Thermal magnetization of the spin-½ transverse-field Ising antiferromagnet on the CdSO₄ net with two types of bond at T = 5

The infinite CdSO₄ net has sites A and B in each cell (x,y,z). With a bare letter meaning cell 0, the bonds of type 1 are the translates of A–B and A–B(0,0,−1); those of type 2 are the translates of A–A(0,1,0) and B–B(1,0,0). Each site has Pauli matrices X, Y, Z, and H is the sum of XᵢXⱼ over bonds of type 1, (1/2) XᵢXⱼ over bonds of type 2 and −4 Zᵢ over sites. Bound ⟨Z₁⟩, where spin 1 is on A, in any equilibrium state at temperature T = 5 that has all of H's symmetries.

Bounds are rounded outwards (lower ones down, upper ones up), unless marked "about". Gaps come from the printed numbers.

In equilibrium no local operator a can lower the free energy, which gives the energy–entropy balance ⟨a†[H,a]⟩/T ≥ ⟨a†a⟩ ln(⟨a†a⟩/⟨aa†⟩). The right side is convex, and so at least its tangent (1 + t)⟨a†a⟩ − c⟨aa†⟩ whenever c ≥ eᵗ.

Number the nearby sites 2 = B, 3 = B(0,0,−1), 4 = A(0,1,0), 5 = A(0,−1,0), 6 = A(0,0,1), 7 = B(1,0,0), 8 = B(−1,0,0). Then [H, X₁] = −8iY₁ and [H, Z₁] = −2iY₁X₂ − 2iY₁X₃ − iY₁X₄ − iY₁X₅, and so on. Symmetry, with complex conjugation, reduces the averages needed below to m₁ = ⟨Z₁⟩, m₂ = ⟨X₁X₂⟩ and m₃ = ⟨X₁X₄⟩. Each inequality is scaled to whole numbers.

For a lower bound:
a = X₂ + iY₂ has ⟨a†a⟩ = 2 − 2m₁, ⟨aa†⟩ = 2 + 2m₁ and ⟨a†[H,a]⟩ = −16 + 16m₁ − 4m₂ − 2m₃, and with t = −1/2, c = 5/8 gives −59 + 109m₁ − 16m₂ − 8m₃ ≥ 0.
As no m exceeds 1 in size, m₁ ≥ 35/109, about 0.321.

For an upper bound:
a = X₂ − iY₂ has ⟨a†a⟩ = 2 + 2m₁, ⟨aa†⟩ = 2 − 2m₁ and ⟨a†[H,a]⟩ = 16 + 16m₁ − 4m₂ − 2m₃, and with t = 2, c = 15/2 gives 61 − 89m₁ − 4m₂ − 2m₃ ≥ 0.
As no m exceeds 1 in size, m₁ ≤ 67/89, about 0.753.

Imposing this for every a on k connected sites, at 12 equally spaced t up to ±2.2, with stationarity and positive density matrices on k + 1 sites, is a semidefinite program. Gaps are relative to the last interval's midpoint, 0.640.
k | shapes of k sites | unknown averages | m₁ ≥ | m₁ ≤ | gap | time
1 | 1 | 7 | 0.399 | 0.724 | 51% | 0.06 s
2 | 2 | 33 | 0.588 | 0.671 | 13% | 0.2 s
3 | 3 | 274 | 0.613 | 0.666 | 8.3% | 4 s

At k = 3, the range is [−0.985, 0.985] without the balance inequalities, [0.613, 0.985] with only the negative t, [0.398, 0.666] with only the positive t, and [0.599, 0.670] with four t up to ±1.8. Leaving out stationarity gives [0.591, 0.670]. At other temperatures, with the t spaced to suit, it is [0.194, 0.199] at T = 20, [0.368, 0.384] at T = 10, [0.817, 0.923] at T = 5/2 and [0.909, 0.984] at T = 5/4.